Critical couplings of the tail 1/r³ + 1/r⁴ outside a hard core, from Birman–Schwinger traces

In the continuum in three dimensions, H = −∇² − g v(r) (ħ = 1, mass ½), with v(r) = 1/r³ + 1/r⁴ outside a hard core at r = 1, where the wavefunction vanishes. Bound states with ℓ = 0 appear at couplings g₁ < g₂ < …. Bound the first two from the sums Tₙ = Σⱼ gⱼ⁻ⁿ, then repeat for ℓ = 1 and for ℓ = 2.

Bounds are rounded outwards (lower ones down, upper ones up). Percentages come from the printed numbers.

At zero energy the decaying radial function is f/r, with f″ = −g v f and f(∞) = 1. It fits the core when the Jost function D(g) = f(1) vanishes. In f = Σ(−g)ⁿfₙ, with f₀ = 1, the step from v fₙ to fₙ₊₁ turns r^(−p) into r^(2−p)/((p − 2)(p − 1)). With D = Σ(−g)ⁿdₙ:

v f₀ = 1/r³ + 1/r⁴
f₁ = 1/(2r) + 1/(6r²)
d₁ = 1/2 + 1/6 = 2/3 ≈ 0.6666667
v f₁ = 1/(2r⁴) + 2/(3r⁵) + 1/(6r⁶)
f₂ = 1/(12r²) + 1/(18r³) + 1/(120r⁴)
d₂ = 1/12 + 1/18 + 1/120 = 53/360 ≈ 0.1472222
v f₂ = 1/(12r⁵) + 5/(36r⁶) + 23/(360r⁷) + 1/(120r⁸)
f₃ = 1/(144r³) + 1/(144r⁴) + 23/(10800r⁵) + 1/(5040r⁶)
d₃ = 1/144 + 1/144 + 23/10800 + 1/5040 = 613/37800 ≈ 0.01621693
v f₃ = 1/(144r⁶) + 1/(72r⁷) + 49/(5400r⁸) + 11/(4725r⁹) + 1/(5040r¹⁰)
f₄ = 1/(2880r⁴) + 1/(2160r⁵) + 7/(32400r⁶) + 11/(264600r⁷) + 1/(362880r⁸)
d₄ = 1/2880 + 1/2160 + 7/32400 + 11/264600 + 1/362880 = 13597/12700800 ≈ 0.001070562
d₅ = 32891/698544000, d₆ ≈ 1.478612×10⁻⁶

Decimals are shown rounded, and later steps use unrounded values. D is the determinant Π(1 − g/gⱼ) of a positive kernel, so T₁ = d₁, T₂ = d₁T₁ − 2d₂, and so on by Newton's identities:

T₂ = 4/9 − 53/180 = 3/20 = 0.15
T₃ = 1/10 − 53/540 + 613/12600 = 1909/37800 ≈ 0.05050265
T₄ = 1909/56700 − 53/2400 + 613/56700 − 13597/3175200 = 4793/264600 ≈ 0.01811413
T₅ ≈ 0.006595235, T₆ ≈ 0.002410952

Positivity means Tₙ^(−1/n) < g₁ < Tₙ₋₁/Tₙ. By Bonferroni's inequalities, the first zero of D cut off at order n is a lower bound for odd n and an upper one for even n. A validated node count gives 2.731172 < g₁ < 2.731173, and brackets give each printed bound's relative error, from the middle of that interval.

n | Tₙ^(−1/n) | Tₙ₋₁/Tₙ | zero at order n
1 | 1.50 (45%) | none | 1.50 (45%)
2 | 2.58 (5.5%) | 4.45 (63%) | none
3 | 2.705 (0.96%) | 2.98 (9.1%) | 2.50 (8.5%)
4 | 2.7258 (0.20%) | 2.789 (2.1%) | 2.780 (1.8%)
5 | 2.7299 (0.047%) | 2.747 (0.58%) | 2.7273 (0.14%)
6 | 2.73087 (0.011%) | 2.7356 (0.16%) | 2.73143 (0.0094%)

Four traces also define a 2×2 Ritz problem, (T₁ − gT₂)(T₃ − gT₄) = (T₂ − gT₃)², or g² − (6430770/238049)g + 2279700/34007 = 0. Its roots G₁ ≈ 2.7644 and G₂ ≈ 24.250 give g₁ ≤ 2.765, 1.7 times closer than T₃/T₄, and g₂ ≤ 24.3. Taking G₂⁻⁴ ≈ 2.89×10⁻⁶ out of T₄ raises that trace's bound from 2.72581 to g₁ ≥ 2.72591, which removes 1.9% of its error. Taking G₁⁻² ≈ 0.13086 out of T₂ gives g₂ ≥ 7.22, which is 22% below the node count's g₂ ≈ 9.2931.

For ℓ = 1, the divisor is (p − 2)(p + 1):
v f₀ = 1/r³ + 1/r⁴
f₁ = 1/(4r) + 1/(10r²)
d₁ = 1/4 + 1/10 = 7/20 = 0.35
v f₁ = 1/(4r⁴) + 7/(20r⁵) + 1/(10r⁶)
f₂ = 1/(40r²) + 7/(360r³) + 1/(280r⁴)
d₂ = 1/40 + 7/360 + 1/280 = 121/2520 ≈ 0.04801587
v f₂ = 1/(40r⁵) + 2/(45r⁶) + 29/(1260r⁷) + 1/(280r⁸)
f₃ = 1/(720r³) + 1/(630r⁴) + 29/(50400r⁵) + 1/(15120r⁶)
d₃ = 1/720 + 1/630 + 29/50400 + 1/15120 = 547/151200 ≈ 0.003617725
v f₃ = 1/(720r⁶) + 1/(336r⁷) + 109/(50400r⁸) + 97/(151200r⁹) + 1/(15120r¹⁰)
f₄ = 1/(20160r⁴) + 1/(13440r⁵) + 109/(2721600r⁶) + 97/(10584000r⁷) + 1/(1330560r⁸)
d₄ = 1/20160 + 1/13440 + 109/2721600 + 97/10584000 + 1/1330560 = 182293/1047816000 ≈ 0.0001739742
T₂ = 49/400 − 121/1260 = 667/25200 ≈ 0.02646825
T₃ = 667/72000 − 121/7200 + 547/50400 = 1669/504000 ≈ 0.003311508
T₄ = 1669/1440000 − 80707/63504000 + 547/432000 − 182293/261954000 ≈ 0.0004584382
Then g² − 62.33322g + 392.5256 = 0, so 6.834 ≤ g₁ ≤ 7.11 and, from T₃, 12.3 ≤ g₂ ≤ 55.3.

For ℓ = 2, the divisor is (p − 2)(p + 3):
v f₀ = 1/r³ + 1/r⁴
f₁ = 1/(6r) + 1/(14r²)
d₁ = 1/6 + 1/14 = 5/21 ≈ 0.2380952
v f₁ = 1/(6r⁴) + 5/(21r⁵) + 1/(14r⁶)
f₂ = 1/(84r²) + 5/(504r³) + 1/(504r⁴)
d₂ = 1/84 + 5/504 + 1/504 = 1/42 ≈ 0.02380952
v f₂ = 1/(84r⁵) + 11/(504r⁶) + 1/(84r⁷) + 1/(504r⁸)
f₃ = 1/(2016r³) + 11/(18144r⁴) + 1/(4200r⁵) + 1/(33264r⁶)
d₃ = 1/2016 + 11/18144 + 1/4200 + 1/33264 = 3419/2494800 ≈ 0.001370451
v f₃ = 1/(2016r⁶) + 5/(4536r⁷) + 383/(453600r⁸) + 223/(831600r⁹) + 1/(33264r¹⁰)
f₄ = 1/(72576r⁴) + 1/(45360r⁵) + 383/(29937600r⁶) + 223/(69854400r⁷) + 1/(3459456r⁸)
d₄ = 1/72576 + 1/45360 + 383/29937600 + 223/69854400 + 1/3459456 = 28387/544864320 ≈ 0.00005209921
T₂ = 25/441 − 1/21 = 4/441 ≈ 0.009070295
T₃ = 20/9261 − 5/882 + 3419/831600 = 8177/13582800 ≈ 0.0006020114
T₄ = 8177/57047760 − 2/9261 + 3419/10478160 − 28387/136216080 = 302209/6674587920 ≈ 0.00004527755
Then g² − 110.2282g + 1265.270 = 0, so 12.19 ≤ g₁ ≤ 13.02 and, from T₃, 18.8 ≤ g₂ ≤ 97.3.

In these two cases node counts give g₁ ≈ 6.8827 and 12.358, and g₂ ≈ 17.160 and 26.384, so g₂/g₁ goes from 3.40 to 2.49 and 2.13. Bargmann's 1/T₁ now falls short of g₁ by 58% and 66%, and T₂^(−1/2) by 11% and 15%. These intervals don't order the second ℓ = 0 level and the first ℓ = 2 level, which the node count puts at g ≈ 9.2931 and 12.358.